Bounding an observable with 2-RDM conditions: 7 electrons in 7 orbitals of Ti(O)H with its Ti–H bond stretched to 2.25 Å

Ti(O)H, linear at the metal, with its Ti–H bond stretched from 1.73 to 2.25 Å. It lies along z. Bond lengths in Å: Ti–O 1.62. We keep 7 electrons in 7 localized ROHF/def2-SVP orbitals of the doublet, and freeze the other 24. Filled in the mean field: 1 = πx(Ti–O), 2 = πy(Ti–O), 3 = σ(Ti–H). Half filled: 4 = dx²−y²(Ti). Empty: 5 = sd(Ti), 6 = πy*(Ti–O), 7 = πx*(Ti–O).

H = Σ h_pq E_pq + ½ Σ (pq|rs)(E_pq E_rs − δ_qr E_ps), where E_pq = a_p†a_q + b_p†b_q, and a and b annihilate up and down electrons. Our bounds are for this finite model, defined by these rounded integrals, with h_pq = h_qp, (pq|rs) = (qp|rs) = (rs|pq) and all others zero. All energies are in millihartree.
h11 = −2860, h22 = −2860, h33 = −1720, h44 = −2316, h55 = −2046, h66 = −2379, h77 = −2379, h17 = 145, h26 = 145, h35 = 36
(11|11) = 628, (11|22) = 572, (11|33) = 161, (11|44) = 333, (11|55) = 309, (11|66) = 392, (11|77) = 410, (22|22) = 628, (22|33) = 161, (22|44) = 333, (22|55) = 309, (22|66) = 410, (22|77) = 392, (33|33) = 465, (33|44) = 252, (33|55) = 240, (33|66) = 251, (33|77) = 251, (44|44) = 689, (44|55) = 429, (44|66) = 579, (44|77) = 579, (55|55) = 346, (55|66) = 412, (55|77) = 412, (66|66) = 590, (66|77) = 548, (77|77) = 590
(12|12) = 28, (14|14) = 4, (15|15) = 7, (16|16) = 7, (17|17) = 92, (24|24) = 4, (25|25) = 7, (26|26) = 92, (27|27) = 7, (34|34) = 1, (35|35) = 19, (36|36) = 5, (37|37) = 5, (45|45) = 18, (46|46) = 23, (47|47) = 23, (56|56) = 9, (57|57) = 9, (67|67) = 21
(11|17) = −116, (11|26) = −99, (11|35) = 4, (11|45) = 4, (22|17) = −99, (22|26) = −116, (22|35) = 4, (22|45) = −4, (33|17) = 33, (33|26) = 33, (33|35) = −59, (44|17) = 99, (44|26) = 99, (44|35) = 7, (55|17) = 40, (55|26) = 40, (55|35) = 2, (66|17) = 53, (66|26) = 61, (66|34) = −1, (66|35) = 2, (66|45) = −9, (77|17) = 61, (77|26) = 53, (77|34) = 1, (77|35) = 2, (77|45) = 9
(12|16) = −9, (12|27) = −9, (12|67) = 9, (13|37) = 1, (13|47) = 1, (14|15) = 2, (14|47) = 8, (15|47) = 1, (15|57) = 2, (16|27) = 7, (16|67) = 4, (17|26) = 78, (17|35) = 1, (17|45) = 3, (23|36) = 1, (23|46) = −1, (24|25) = −2, (24|46) = 8, (25|46) = −1, (25|56) = 2, (26|35) = 1, (26|45) = −3, (27|67) = 4, (34|45) = 2, (36|46) = −2, (36|56) = 1, (37|47) = 2, (37|57) = 1, (46|56) = 2, (47|57) = −2

We want two-sided bounds on A = E61², twice the amplitude for moving a pair from πx(Ti–O) to πy*(Ti–O), in the lowest doublet. Which conditions matter for it? The variational 2-RDM (two-electron reduced density matrix) lower bound, or bootstrap, is a semidefinite program. Its unknowns are the one- and two-body moments (expectation values), and it minimizes ⟨H⟩ under conditions that the true state meets. The moments that it finds, the minimizer, need not be those of any state. They can be taken real, and averaged over spin rotations and the changes of orbitals' signs that leave H unchanged. For an open shell, averaging over rotations makes the program smaller but the bound weaker. We start with the sum rules ⟨N⟩ = 7, ⟨E_pq N⟩ = 7⟨E_pq⟩ and ⟨S²⟩ = ¾, and with ⟨O†O⟩ ≥ 0 for every O that removes two electrons (the P condition), adds two (Q) or moves one (G). To bound A, we minimize ⟨A⟩ or ⟨−A⟩ instead, with the ceiling ⟨H⟩ ≤ −10170.23, which is just above the energy of CI with a fixed number of electrons in each group of orbitals (2 in {1,7}, 2 in {2,6}, 2 in {3,5}, 1 in {4}). We build several such CI states with the help of the exact eigenvector, and pick one with a small error. At each step we try further conditions, going on to larger ones, up to a limit, if none gains much. We shortlist them by their results, and from that list keep the cheapest that narrows the range at least two thirds as much as the best. Tables also give the gain in the energy bound.

For orbital 1, say, α1 = a1†a1, β1 = b1†b1, α1′ = 1 − α1, n1 = E11, m1 = 2 − n1, q1 = n1 − 1, S1 is its spin, and z1, s1 and d1 project on zero, single and double occupation. A configuration lists the number of electrons in each orbital. We compare with a trial state, here the lowest doublet eigenvector, at −10170.602. Its main configurations, with their weights rounded down, are 2221000 93.9%, 1121011 2.3%, 2021020 0.83%, 0221002 0.83%, 2121010 0.75%, 1221001 0.75%. Numbers are computed in floating point unless they are called proved. Proved bounds are rounded outwards. Unproved energies and gains can be off by 1 in their last digit, as we round them so that they add up. Working uses the printed numbers, an expectation value given without working uses the unrounded moments, and a 0 may be a small number rounded.

The trial state has ⟨A⟩ = −0.0101. Adding λA to H, made Hermitian, would change its energy by λ⟨A⟩ − ½χλ² to second order, with χ = 1.86 per hartree. So actual states with a small extra energy g can shift ⟨A⟩ by about √(2χg). P, Q and G bound the energy by −10176.136, which is g = 5.906 below the ceiling, and that suggests a range of ±0.1482. Diagonalizing H + λA for all λ shows that actual doublet states within that g shift it by −0.1479 and +0.1481 at most.

Step 1. The range is −0.1951 to 0.1724, a width of 0.3675. We always look at the end that is further from the trial state's value. Here that is the lower end, the minimizer of ⟨A⟩. We show a few of the moments, rounded, in units of 10⁻⁴. We mostly pick ones that differ a lot from the trial state's, or that A or a test below depends on.
moment | meaning | trial state | minimizer
q4 | excess electrons in dx²−y²(Ti) | −6 | −402
s4 | dx²−y²(Ti) singly occupied | 9994 | 9596
z1 | πx(Ti–O) empty | 100 | 226
q4n6 | excess electrons in dx²−y²(Ti) times electrons in πy*(Ti–O) | −3 | −617
q4n7 | excess electrons in dx²−y²(Ti) times electrons in πx*(Ti–O) | −3 | −480
E61² | a pair from πx(Ti–O) to πy*(Ti–O) | −101 | −1951
E71E62 | electrons from πx(Ti–O) to πx*(Ti–O) and from πy(Ti–O) to πy*(Ti–O) | −2804 | −3062
Against the trial state, the minimizer changes the terms of H that move no electrons by +10.48. Among the others, it saves most on moving two electrons from πx(Ti–O) and πy(Ti–O) to πy*(Ti–O) and πx*(Ti–O) (−4.00), then a pair from πx(Ti–O) to πx*(Ti–O) (−2.51), then a pair from πx(Ti–O) to πy*(Ti–O) (−1.29).

To find the numbered tests, we scan thousands of simple inequalities at the minimizer, and pick a few that it breaks, favouring short ones with a large estimated gain.

(1) X = 2 q4 + n6 + n7 takes integer values, so X² ≥ X.
⟨X⟩ = ⟨2 q4 + n6 + n7⟩ = 2(−402) + 786 + 684 = 666
⟨X²⟩ = ⟨4 + n6 + n7 − 4 s4 + 2 d6 + 2 d7 + 4 q4n6 + 4 q4n7 + 2 n6n7⟩ = 40000 + 786 + 684 − 4(9596) + 2(212) + 2(137) + 4(−617) + 4(−480) + 2(485) = 366
⟨½X(X − 1)⟩ = ½(366) − ½(666) = −150, which is impossible. The trial state gives 499.

(2) An odd number of electrons in πx*(Ti–O) leaves a net spin. With Y = n7 − 1 and T = 2 S1 + S7, Y + 2Tz is odd, so its square is at least 1, and averaging over rotations gives 3Y² + 4T² ≥ 3.
⟨Y²⟩ = ⟨1 − n7 + 2 d7⟩ = 10000 − 684 + 2(137) = 9590
⟨T²⟩ = ⟨3 s1 + ¾ s7 + 4 S1·S7⟩ = 3(301) + ¾(409) + 4(−251) ≈ 206
⟨3Y² + 4T² − 3⟩ = 3(9590) + 4(206) − 30000 = −406, which is impossible. The trial state gives 375.

(3) W = 2 S1·S7 + S1·S4 vanishes unless πx(Ti–O) has an unpaired electron. If only orbital 7 has one too, W ≥ −3/2, and if only 4 has, W ≥ −¾. If both have, W is ¾ in the quartet and −¾ ± ½√3 in the doublets. So, rounding down, W ≥ −(13/8) s1.
⟨(13/8) s1 + 2 S1·S7 + S1·S4⟩ = (13/8)(301) + 2(−251) + (−101) ≈ −114, which is impossible. The trial state gives 34.

Erdahl's T2 condition is ⟨O†O + OO†⟩ ≥ 0 for any sum O of products of a creator followed by two annihilators. The three-body terms cancel. T2′ extends T2 by letting each of its two squares add its own single annihilators, on any of the same orbitals, to O. Braces limit O to some orbitals. Doublet or quartet limits O to that spin. We can ask that a few orbitals have a positive reduced density matrix, with only the electron numbers and spins that the other orbitals can complete. Its higher moments are new unknowns, shared with any other condition on those orbitals. The Brillouin conditions are ⟨[H, E_pq]⟩ = 0, which holds in any eigenstate.
A condition's cost is its number of Lagrange multipliers: one for an equation or inequality, and r(r + 1)/2 for each spin block with r rows, which makes 3724 for P, Q and G.
To search for good orbitals for a type of condition, we estimate the gains of many choices for the end that we look at, solve with up to three of the most promising, and list the best for that end. Other candidates may just take the orbitals of a numbered test. In all we solve with 16 conditions, and list 9.
condition | cost | energy gain | least ⟨A⟩ | greatest ⟨A⟩ | width
(2) alone | 1 | 0.000 | −0.1936 | 0.1709 | 0.3645
density matrix of {1,7} | 15 | 0.000 | −0.1935 | 0.1708 | 0.3643
Brillouin conditions | 21 | 0.000 | −0.1951 | 0.1724 | 0.3675
(2) for every choice of orbitals | 42 | 0.000 | −0.1936 | 0.1709 | 0.3645
T2′ on {1,7} | 81 | 0.000 | −0.1935 | 0.1708 | 0.3643
density matrix of {1,4,7} | 105 | 0.663 | −0.1777 | 0.1549 | 0.3326
density matrix of {4,6,7} | 105 | 0.334 | −0.1923 | 0.1706 | 0.3629
(3) for every choice of orbitals | 210 | 0.006 | −0.1920 | 0.1693 | 0.3613
quartet T2 on {1,2,6,7} | 300 | 0.062 | −0.1824 | 0.1606 | 0.3430
The Brillouin conditions close 0% of the energy gap, and 0% of the range. We keep the density matrix of {1,4,7}.

Step 2. We look at the lower end, the minimizer of ⟨A⟩.
moment | meaning | trial state | minimizer
s4 | dx²−y²(Ti) singly occupied | 9994 | 9608
q4n6 | excess electrons in dx²−y²(Ti) times electrons in πy*(Ti–O) | −3 | −628
S5·S7 | spin correlation of sd(Ti) and πx*(Ti–O) | 0 | 54
E61² | a pair from πx(Ti–O) to πy*(Ti–O) | −101 | −1777
E71E62 | electrons from πx(Ti–O) to πx*(Ti–O) and from πy(Ti–O) to πy*(Ti–O) | −2804 | −3082

T1 is like T2, but for products of three annihilators.
(4) This tests the amplitude for moving an electron from dx²−y²(Ti) to sd(Ti) with the T1 operators u = a2a4a6 and v = a2a5a6, writing (u,v) for ⟨u†v + vu†⟩.
(u,u) = ⟨α2α4α6 + α2′α4′α6′⟩ = ⟨¼ m2 + ¼ n6 − ¼ m2q4 − ¼ m2n6 + ¼ q4n6 + ⅓ S2·S4 + ⅓ S2·S6 + ⅓ S4·S6⟩ = ¼(617) + ¼(800) − ¼(−459) − ¼(890) + ¼(−628) + ⅓(−90) + ⅓(−251) + ⅓(32) = −13.5, which is already impossible
(v,v) = ⟨α2α5α6 + α2′α5′α6′⟩ = ⟨½ m2 − ¼ m2n5 − ¼ m2n6 + ¼ n5n6 + ⅓ S2·S5 + ⅓ S2·S6 + ⅓ S5·S6⟩ = ½(617) − ¼(467) − ¼(890) + ¼(582) + ⅓(44) + ⅓(−251) + ⅓(13) ≈ 50
(u,v) = ⟨−a5†a4α2′ + a5†a4α6⟩ = ⟨−⅙ E54m2 + ⅙ E54n6 − ⅙ E52E24 − ⅙ E64E56⟩ = −⅙(−66) + ⅙(175) − ⅙(−10) − ⅙(−195) ≈ 74
For O = 2u − v, (O,O) = 4(−13.5) + 50 − 4(74) = −300, which is impossible. The trial state gives 11.6.

(5) While sd(Ti) holds one electron, the other orbitals have spin 0 or 1, to make ½ in all. Then S5·S = ½(S² + S5² − (S − S5)²) is ¾ or −¼. So S5·S ≤ ¾ s5.
⟨S5·S⟩ = ⟨¾ s5 + S1·S5 + S2·S5 + S3·S5 + S4·S5 + S5·S6 + S5·S7⟩ = ¾(324) + (−10) + 44 + (−4) + (−3) + 13 + 54 = 337
⟨¾ s5 − S5·S⟩ = ¾(324) − 337 = −94, which is impossible. The trial state gives 0.9.

Three sets in braces give the orbitals for each of O's three factors.
We solve with 20 conditions, and list 10. From a long list like this one we also drop some at random, but never the best of all for that end.
condition | cost | energy gain | least ⟨A⟩ | greatest ⟨A⟩ | width
(4) alone | 1 | 0.259 | −0.1713 | 0.1487 | 0.3200
(5) for every choice of orbitals | 7 | 0.208 | −0.1757 | 0.1527 | 0.3284
Brillouin conditions | 21 | 0.006 | −0.1777 | 0.1549 | 0.3326
density matrix of {1,4,6} | 105 | 0.394 | −0.1635 | 0.1433 | 0.3068
T2′ on {4,5}†{1}{1,7} | 108 | 0.148 | −0.1720 | 0.1496 | 0.3216
T1 on {2,4,5,6} | 220 | 0.717 | −0.1683 | 0.1446 | 0.3129
density matrices of {1,2,6}, {1,4,6}, {1,6,7} and {2,4,6} | 420 | 1.087 | −0.1465 | 0.1244 | 0.2709
T2′ on {1,7}†{2,6}{4,5} | 442 | 0.616 | −0.1658 | 0.1434 | 0.3092
quartet T2 on {1,2,6,7}†{1,5,6,7}{2,5,6,7} | 820 | 0.127 | −0.1681 | 0.1463 | 0.3144
T1 on {1,2,5,6,7} | 875 | 0.509 | −0.1629 | 0.1403 | 0.3032
We keep the density matrices of {1,2,6}, {1,4,6}, {1,6,7} and {2,4,6}.

Step 3. We look at the lower end, the minimizer of ⟨A⟩.
moment | meaning | trial state | minimizer
s4 | dx²−y²(Ti) singly occupied | 9994 | 9554
q4n5 | excess electrons in dx²−y²(Ti) times electrons in sd(Ti) | −6 | −428
E61² | a pair from πx(Ti–O) to πy*(Ti–O) | −101 | −1465
E54n6 | an electron from dx²−y²(Ti) to sd(Ti), times electrons in πy*(Ti–O) | 19 | 268
E71E62 | electrons from πx(Ti–O) to πx*(Ti–O) and from πy(Ti–O) to πy*(Ti–O) | −2804 | −3062

(6) This tests the amplitude for moving an electron from dx²−y²(Ti) to sd(Ti) with the T1 operators u = a2b4a6, v = a2b5a6 and w = a2b2a4.
(u,u) = ⟨α2β4α6 + α2′β4′α6′⟩ = ⟨¼ m2 + ¼ n6 − ¼ m2q4 − ¼ m2n6 + ¼ q4n6 − ⅓ S2·S4 + ⅓ S2·S6 − ⅓ S4·S6⟩ = 19
(v,v) = ⟨α2β5α6 + α2′β5′α6′⟩ = ⟨½ m2 − ¼ m2n5 − ¼ m2n6 + ¼ n5n6 − ⅓ S2·S5 + ⅓ S2·S6 − ⅓ S5·S6⟩ = 30
(w,w) = ⟨α2β2α4 + α2′β2′α4′⟩ = ⟨½ − ½ m2 + ½ q4 + z2 − ½ m2q4⟩ = 4768
(u,v) = ⟨−b5†b4α2′ + b5†b4α6⟩ = ⟨−⅓ E54m2 + ⅓ E54n6 + ⅙ E52E24 + ⅙ E64E56⟩ = 79
(u,w) = ⟨a6†b4†b2a4⟩ = ⟨⅙ E62 + ⅙ E62q4 + ⅓ E42E64⟩ = −211
(v,w) = ⟨a6†b5†b2a4⟩ = ⟨⅓ E52E64 + ⅙ E62E54⟩ = 35
For O = 14u − 12v + w, (O,O) = 196(19) + 144(30) + 4768 − 336(79) + 28(−211) − 24(35) = −20480, which is impossible. The trial state gives 3473.

(7) An odd number of electrons in σ(Ti–H), dx²−y²(Ti) and sd(Ti) leaves a net spin. With Y = m3 − q4 − n5 and T = S3 + S4 + S5, Y + 2Tz is odd, so 3Y² + 4T² ≥ 3.
⟨Y²⟩ = ⟨1 + m3 + n5 + 2 z3 − s4 + 2 d5 − 2 m3q4 − 2 m3n5 + 2 q4n5⟩ = 10000 + 40 + 455 + 2(12) − 9554 + 2(20) − 2(−6) − 2(76) + 2(−428) = 9
⟨T²⟩ = ⟨¾ s3 + ¾ s4 + ¾ s5 + 2 S3·S4 + 2 S3·S5 + 2 S4·S5⟩ = ¾(16) + ¾(9554) + ¾(415) + 2(−19) + 2(−3) + 2(−3) ≈ 7439
⟨3Y² + 4T² − 3⟩ = 3(9) + 4(7439) − 30000 = −217, which is impossible. The trial state gives 24.7.

We solve with 25 conditions, and list 10.
condition | cost | energy gain | least ⟨A⟩ | greatest ⟨A⟩ | width
Brillouin conditions | 21 | 0.001 | −0.1465 | 0.1244 | 0.2709
(7) for every choice of orbitals | 35 | 0.047 | −0.1459 | 0.1236 | 0.2695
T1 on {2,6}{2,6}{4,5} | 39 | 0.110 | −0.1410 | 0.1195 | 0.2605
T2′ on {4,5}†{1,7}{1,7} | 139 | 0.076 | −0.1430 | 0.1209 | 0.2639
T1 on {2,4,5,6} | 220 | 0.126 | −0.1410 | 0.1195 | 0.2605
T1 on {2,3,4,5,6} | 875 | 0.266 | −0.1393 | 0.1178 | 0.2571
density matrix of {1,2,4,6} | 943 | 0.772 | −0.1284 | 0.1076 | 0.2360
density matrices of {1,2,4,6} and {1,4,5,7} | 1886 | 1.279 | −0.1174 | 0.0973 | 0.2147
T1 on {1,2,4,5,6,7} | 2695 | 0.761 | −0.1314 | 0.1102 | 0.2416
T2′ on {2,4,5,6}†{1,7}{1,2,4,6} | 3034 | 0.894 | −0.1329 | 0.1112 | 0.2441
We keep the density matrices of {1,2,4,6} and {1,4,5,7}.

Step 4. We look at the upper end, the minimizer of ⟨−A⟩.
moment | meaning | trial state | minimizer
q4 | excess electrons in dx²−y²(Ti) | −6 | −283
s4 | dx²−y²(Ti) singly occupied | 9994 | 9716
S1·S3 | spin correlation of πx(Ti–O) and σ(Ti–H) | 0 | −11
E61² | a pair from πx(Ti–O) to πy*(Ti–O) | −101 | 973
E71E62 | electrons from πx(Ti–O) to πx*(Ti–O) and from πy(Ti–O) to πy*(Ti–O) | −2804 | −3030

(8) While σ(Ti–H) holds one electron, the other orbitals have spin 0 or 1, to make ½ in all. Then S3·S = ½(S² + S3² − (S − S3)²) is ¾ or −¼. So S3·S ≥ −¼ s3.
⟨S3·S⟩ = ⟨¾ s3 + S1·S3 + S2·S3 + S3·S4 + S3·S5 + S3·S6 + S3·S7⟩ = ¾(13) + (−11) + (−4) + (−12) + (−3) + 1 + (−3) = −22.25
⟨¼ s3 + S3·S⟩ = ¼(13) + (−22.25) = −19, which is impossible. The trial state gives 0.5.

(9) The spin of σ(Ti–H) can't pair fully with πx(Ti–O) and dx²−y²(Ti) at once. They have spin j ≤ 1, and its product with a spin ½ is at least −(j + 1)/2. So S3·(S1 + S4) ≥ −s3.
⟨s3 + S1·S3 + S3·S4⟩ = 13 + (−11) + (−12) = −10, which is impossible. The trial state gives 2.7.

We solve with 28 conditions, and list 10.
condition | cost | energy gain | least ⟨A⟩ | greatest ⟨A⟩ | width
(9) alone | 1 | 0.004 | −0.1174 | 0.0972 | 0.2146
(8) alone | 1 | 0.014 | −0.1172 | 0.0970 | 0.2142
(8) for every choice of orbitals | 7 | 0.014 | −0.1172 | 0.0970 | 0.2142
Brillouin conditions | 21 | 0.068 | −0.1160 | 0.0959 | 0.2119
density matrix of {1,3,4} | 105 | 0.013 | −0.1172 | 0.0968 | 0.2140
T1 on {2,6}{4,5}{1,6,7} | 308 | 0.214 | −0.1132 | 0.0933 | 0.2065
density matrix of {2,4,5,6} | 943 | 0.410 | −0.1104 | 0.0900 | 0.2004
quartet T2 on {2,3,4,5,6} | 1275 | 0.101 | −0.1157 | 0.0956 | 0.2113
T1 on {1,2,4,5,6,7} | 2695 | 0.274 | −0.1121 | 0.0920 | 0.2041
T2′ on {1,2,4,5,6,7}†{1,7}{1,2,4,6} | 6156 | 1.676 | −0.0842 | 0.0628 | 0.1470
We keep T2′ on {1,2,4,5,6,7}†{1,7}{1,2,4,6}.

For comparison, we add whole conditions to P, Q and G in place of ours.
condition | cost | energy gap | width | width with the Brillouin conditions too
all of T1 | 6958 | 3.925 | 0.2923 | 0.2923
all of T2′ | 74781 | 0.328 | 0.1033 | 0.1032

For the member of the multiplet with Sz = S, which S₊ annihilates, instead of the average over rotations, P, Q and G alone would cost 10675 and leave an energy gap of 4.056.

For the conditions that we kept, the Lagrange multipliers write A and −A as constants plus terms with nonnegative expectation values (sum-of-squares certificates, too long to print). Rounding them and the trial state, checking in exact arithmetic and rounding the result outwards proves −0.0843 ≤ ⟨A⟩ ≤ 0.0629.